The best shape of cluster for the pair-hopping model on a chain with four-rings and four sites per cell at n = 3/4

Spin-½ electrons move on an infinite one-dimensional lattice with sites A, B, C and D in each cell. Each cell's bonds, with the far end's cell offset in brackets, are of three types:
  α: A–B, A–C, B–D, C–D
  β: A–A(1), D–D(1)
  γ: B–C(1)
Coordination numbers are 4 for A and D, and 3 for B and C.

  H = Σ_bonds [−t T_ij − W P_ij] + Σ_sites U d_i,

with T_ij = Σ_σ (c†_iσ c_jσ + h.c.), n_i = n_i↑ + n_i↓, d_i = n_i↑ n_i↓ and P_ij = c†_i↑ c†_i↓ c_j↓ c_j↑ + h.c. Here t = 1, W = 1 and U = 2. There are n = 3/4 electrons per site, or 3 per cell, and e is the ground-state energy per site.

Which of these clusters of five sites gives the highest lower bound on e? Sites are named by position, so B1 is site B of cell 1.
  (a) A0 A1 A2 B2 C3
  (b) A0 B0 C1 D1 D2
  (c) A0 B0 A1 B1 C2
  (d) A0 A1 B1 C1 C2
  (e) A0 A1 B1 D1 C2
  (f) A0 B0 A1 C1 A2
  (g) A0 B0 C0 A1 C1
  (h) A0 B0 D0 A1 C1

Bounds are rounded outwards (lower ones down, upper ones up). Gaps come from the printed numbers.

Averaging a ground state over the lattice's symmetries keeps its energy and gives equivalent terms equal means. The equivalent sites are A ~ D and B ~ C. So if a cluster operator h has the same total coefficient, for each type of term, as one cell of H − μ Σ n_i, then 4e − 3μ = ⟨h⟩, which is at least the lowest level λ of h over all sectors of particle number and Sᶻ. Each bound has its own best μ, and a cluster's means refer to a mixture of the lowest states of h with the right density. A cell has four α bonds, two β bonds and one γ bond, so with the sites numbered as listed, equal weights are:
cluster | bonds | shape | weight of a bond (α, β, γ) | of a site (A, B)
(a) | α 34, β 12 23, γ 45 | path | 4, 1, 1 | 2/3, 1
(b) | α 12 34, β 45, γ 23 | path | 2, 2, 1 | 2/3, 1
(c) | α 12 34, β 13, γ 45 | path | 2, 2, 1 | 1, 2/3
(d) | α 23 24, β 12, γ 35 | tree | 2, 2, 1 | 1, 2/3
(e) | α 23 34, β 12, γ 35 | tree | 2, 2, 1 | 2/3, 1
(f) | α 12 34, β 13 35, γ 24 | 4-ring, one dangling site | 2, 1, 1 | 2/3, 1
(g) | α 12 13 45, β 14, γ 25 | 4-ring, one dangling site | 4/3, 2, 1 | 1, 2/3
(h) | α 12 23 45, β 14, γ 25 | 4-ring, one dangling site | 4/3, 2, 1 | 2/3, 1

Upper bounds come from trial states. Uncorrelated sites, filled at random so as to minimize just the on-site terms, have energy 0. A BCS state (on-site pair amplitudes up to 0.07) gives e ≤ −1.3376. Matrix-product states of bond dimension 16, 40 and 100 give e ≤ −1.2381, −1.3107 and −1.3449. A gap is the distance from a lower bound to −1.3449, relative to the energy 1.3449 gained over the uncorrelated sites.

Each bound is at its best μ. N lists the particle numbers in one optimal mixture, with uncertified probabilities.
cluster | equal weights | optimized weights | gap | N | seconds
(a) | −2.8733 | −2.3541 | 75% | 2 (0.08), 3 (0.04), 4 (0.88) | 0.1
(b) | −2.5914 | −2.3693 | 76% | 3 (0.20), 4 (0.80) | 0.2
(c) | −2.3678 | −2.2740 | 69% | 2 (0.072), 3 (0.133), 4 (0.795) | 0.1
(d) | −2.1710 | −1.9970 | 48% | 3 (0.24), 4 (0.76) | 0.1
(e) | −2.4426 | −2.1706 | 61% | 2 (0.017), 3 (0.057), 4 (0.926) | 0.1
(f) | −2.1883 | −1.9728 | 47% | 3 (0.20), 4 (0.80) | 0.2
(g) | −1.8844 | −1.7778 | 32% | 3 (0.29), 4 (0.71) | 0.2
(h) | −2.0846 | −1.8755 | 39% | 3 (0.17), 4 (0.83) | 0.2

Cluster (g) is best either way. Here a cluster with more bonds always gives the better optimized bound. Reweighting helps (a) most, by 0.5192.

The weights of (b), at μ = −1.13, round to
  h = −4 T_34 − 2 T_45 − T_23 − 0.18 P_12 − 3.82 P_34 − 2 P_45 − P_23 + 0.14 d_1 + 2.99 d_4 + 0.87 d_5 + 0.33 d_2 + 3.67 d_3 + 2.47 n_4 − 0.21 n_5 + 0.34 n_2 + 1.92 n_3.
With 0, 1, 2, … electrons the lowest levels are about 0.00, −2.76, −6.088, −6.088, −6.088, −5.99, −5.85, −4.36, −2.92, 7.24, 17.04. The proved minimum gives e ≥ [−6.0885 − 1.13 × 3]/4 ≥ −2.3697. A separate certificate, not shown, has less rounded coefficients, and its own minimum over all particle numbers gives −2.3693.

The weights of (h), at μ = −0.41, round to
  h = −2.04 T_12 − 0.93 T_23 − 1.03 T_45 − 2 T_14 − T_25 − 2.21 P_12 − 1.17 P_23 − 0.62 P_45 − 2 P_14 − P_25 + 2.15 d_1 + 0.96 d_3 + 0.89 d_4 + 2.48 d_2 + 1.52 d_5 + 0.14 n_1 + 0.34 n_3 + 0.34 n_4 + 1.18 n_2 − 0.36 n_5.
The levels are about 0.00, −2.90, −6.20, −6.269, −6.275, −6.09, −5.11, −2.80, −0.60, 5.45, 11.28. The proved minimum gives e ≥ [−6.2748 − 0.41 × 3]/4 = −1.8762. A separate certificate with less rounded coefficients gives −1.8755.

For (g), at μ = −0.16, h is the sum over rows of the coefficient times the average of the operators.
operators | equal share | mean at equal shares (uncertified) | optimized coefficient, rounded
T_ij on α bonds, total −4:
  T_12 | 1/3 | 0.59 | −1.86
  T_13 | 1/3 | 1.40 | −0.91
  T_45 | 1/3 | 0.97 | −1.23
d_i on A and D, total 4:
  d_1 | 1/2 | 0.22 | 1.87
  d_4 | 1/2 | 0.11 | 2.13
d_i on B and C, total 4:
  d_2 | 1/3 | 0.09 | 2.27
  d_3 | 1/3 | 0.17 | 1.22
  d_5 | 1/3 | 0.21 | 0.51
P_ij on α bonds, total −4:
  P_12 | 1/3 | 0.13 | −1.66
  P_13 | 1/3 | 0.28 | −1.85
  P_45 | 1/3 | 0.18 | −0.49
n_i on A and D, total 0.32:
  n_1 | 1/2 | 0.90 | 0.88
  n_4 | 1/2 | 0.60 | −0.56
n_i on B and C, total 0.32:
  n_2 | 1/3 | 0.50 | −0.5
  n_3 | 1/3 | 0.83 | 0.19
  n_5 | 1/3 | 0.90 | 0.63
The terms that leave no choice add −2 T_14 − T_25 − 2 P_14 − P_25.
The levels are about 0.00, −3.16, −6.614, −6.632, −6.631, −6.35, −5.34, −3.52, −1.76, 3.92, 9.28. The proved minimum gives e ≥ [−6.6322 − 0.16 × 3]/4 ≥ −1.7781. A separate certificate with less rounded coefficients gives −1.7778. Equal weights let ⟨T_13⟩ exceed ⟨T_12⟩ by 0.81, and the optimum brings both to about 0.99.

The gap 0.4329 of (g) splits among the terms of H by the difference of their uncertified means:
term | coefficient per site | mean in the bound | in the best trial state | part of the gap
T_ij on α bonds | −1 | 0.991 | 0.757 | 0.234
T_ij on β bonds | −0.5 | 1.072 | 0.792 | 0.140
T_ij on γ bonds | −0.25 | 0.798 | 1.050 | −0.063
d_i on A and D | 1 | 0.187 | 0.164 | −0.023
d_i on B and C | 1 | 0.159 | 0.126 | −0.033
P_ij on α bonds | −1 | 0.221 | 0.119 | 0.102
P_ij on β bonds | −0.5 | 0.246 | 0.120 | 0.063
P_ij on γ bonds | −0.25 | 0.213 | 0.162 | 0.013

Two shapes can share H, each adding its own λ. Pairing (g) with (f) gives −1.7775, and pairing it with (a), (b), (c), (d), (e) or (h) gains nothing at this precision.

Result: −1.7775 ≤ e ≤ −1.3449, a gap of 32%. The lower bound comes from pairing (g) with (f), by a separate certificate that is not shown.

With U and W set to zero, the optimized bounds become (a) −2.2526, (b) −2.2626, (c) −2.1949, (d) −1.9692, (e) −2.1090, (f) −1.9202, (g) −1.7601 and (h) −1.8373, so the lead is unchanged.